Be³⁺ in a spherical cavity with a metal wall: local-energy bounds

In atomic units, H = −½∇² − 4/r + 8 − 0.25/(0.25 − r²) acts in the 3D continuum region r < 0.5, with ψ = 0 at r = 0.5. The last two terms are the potentials of the charge that the nucleus and the electron induce on the grounded wall. Bound E, the second level with ℓ = 0, from both sides. Levels are counted within that sector.

Bounds are rounded outwards (lower ones down, upper ones up). Gaps come from the printed numbers.

Put r = ½x and write the radial function as f(x). On 0 < x < 1,
  Hf = [−(2x − 2x³)f″ − (4 − 4x²)f′ − (8 − 7x − 8x² + 8x³)f]/(x − x³).
The boundary condition is f(1) = 0. Any such f with one simple node and a bounded local energy e = Hf/f is the second eigenfunction of H − e, with eigenvalue 0, so E lies between the extremes of e. The node is put at x = 9/20. For e to stay finite, f needs f′(0) = −2f(0) (the cusp), f″(1) = −(7/4)f′(1) and f″(9/20) = −(40/9)f′(9/20).

The simplest choice is f = 487701 − 975402x − 1954611x² + 5230056x³ − 3463264x⁴ + 675520x⁵ = (1 − x)(9 − 20x)(54189 + 66231x − 124188x² + 33776x³). Then e = (3852495 + 3298060x − 1733144x² − 993504x³ + 270208x⁴)/(54189 + 120420x − 57957x² − 90412x³ + 33776x⁴), which is least near x = 0.47 and greatest at x = 1, so 54.6 ≤ E ≤ 78.3.

Degree 6 allows:
  f = (1 − x)(9 − 20x)(3645 + 4455x − 5973x² − 3041x³ + 2850x⁴) = 32805 − 65610x − 110052x² + 234948x³ − 5621x⁴ − 143470x⁵ + 57000x⁶,
  f′ = −65610 − 220104x + 704844x² − 22484x³ − 717350x⁴ + 342000x⁵,
  f″ = −220104 + 1409688x − 67452x² − 2869400x³ + 1710000x⁴,
  (x − x³)·Hf = 2075139x − 5217606x² − 4533052x³ + 15581020x⁴ − 1144427x⁵ − 11993042x⁶ + 4084208x⁷ + 1603760x⁸ − 456000x⁹,
  e = (230571 + 393788x − 96343x² − 307134x³ − 24328x⁴ + 22800x⁵)/(3645 + 8100x − 1518x² − 9014x³ − 191x⁴ + 2850x⁵).
Expand both polynomials in x^j(1 − x)^(5 − j):
j | numerator | denominator | ratio
0 | 230571 | 3645 | 63.26
1 | 1546643 | 26325 | 58.75
2 | 3784519 | 67332 | 56.21
3 | 4072275 | 71482 | 56.97
4 | 1800382 | 27852 | 64.64
5 | 219354 | 3872 | 56.65
The denominators are positive, so f has no other zero and e is a weighted mean of the ratios. Rows 2 and 4, rounded outwards, prove 56.20 ≤ E ≤ 64.65. Subdivision sharpens that to 56.65 ≤ E ≤ 63.26, with e least at x = 1.

Degree 8 does better:
  f = (1 − x)(9 − 20x)(5427 + 6633x − 6898x² − 9314x³ + 6496x⁴ + 2060x⁵ − 1500x⁶) = 48843 − 97686x − 145899x² + 248876x³ + 190610x⁴ − 356124x⁵ + 56680x⁶ + 84700x⁷ − 30000x⁸,
  f′ = −97686 − 291798x + 746628x² + 762440x³ − 1780620x⁴ + 340080x⁵ + 592900x⁶ − 240000x⁷,
  f″ = −291798 + 1493256x + 2287320x² − 7122480x³ + 1700400x⁴ + 3557400x⁵ − 1680000x⁶,
  (x − x³)·Hf = 2874177x − 5489634x² − 13559721x³ + 27172012x⁴ + 10204742x⁵ − 34266276x⁶ + 4426408x⁷ + 13621732x⁸ − 4305840x⁹ − 917600x¹⁰ + 240000x¹¹,
  e = (319353 + 738420x − 127562x² − 830096x³ − 35552x⁴ + 278468x⁵ + 16480x⁶ − 12000x⁷)/(5427 + 12060x − 265x² − 16212x³ − 2818x⁴ + 8556x⁵ + 560x⁶ − 1500x⁷).
Expand both polynomials in x^j(1 − x)^(7 − j):
j | numerator | denominator | ratio
0 | 319353 | 5427 | 58.85
1 | 2973891 | 50049 | 59.42
2 | 11009371 | 186062 | 59.17
3 | 20785749 | 353308 | 58.83
4 | 21314199 | 360829 | 59.07
5 | 11698329 | 195047 | 59.98
6 | 3174557 | 53394 | 59.46
7 | 347511 | 5808 | 59.83
Rows 3 and 5 prove 58.83 ≤ E ≤ 59.98.

The next level in the sector is Δ ≈ 95.6 higher. Polynomials that share a numerical solution's node, near x = 0.4494, are fitted to flatten e about its energy. Checked exactly, they give:
degree | lower | upper | gap/Δ | seconds
7 | 58.84 | 59.75 | 0.0095 | 0.01
9 | 59.332 | 59.356 | 2.5e-4 | 0.01
11 | 59.34424 | 59.34453 | 3.0e-6 | 0.03
13 | 59.3443864 | 59.3443893 | 3.0e-8 | 0.04

At E ≈ 59.34 the eigenfunction's series begins 1 − 2x − 3.03x² + 5.37x³ + 2.86x⁴ − 5.03x⁵, and f/48843 begins 1 − 2x − 2.99x² + 5.10x³ + 3.90x⁴ − 7.29x⁵. The printed f of degree 8 has ⟨r⟩ ≈ 0.2555, against 0.2556 for the eigenfunction (both uncertified). Its bounds are 0.012 Δ apart, while its mean energy is only 5.3e-7 Δ below E (from unrounded values). With the node held at 9/20, the fit of degree 13 gives only 59.07 ≤ E ≤ 59.55, a gap of 0.0050 Δ.

Local-energy bounds on the lowest level at four values of ℓ:
ℓ | lower | upper
0 | 4.604 | 4.605
1 | 31.455 | 31.456
2 | 59.205 | 59.206
3 | 91.201 | 91.202
So E lies above the lowest levels of ℓ = 0, 1 and 2, and below every level of ℓ = 3.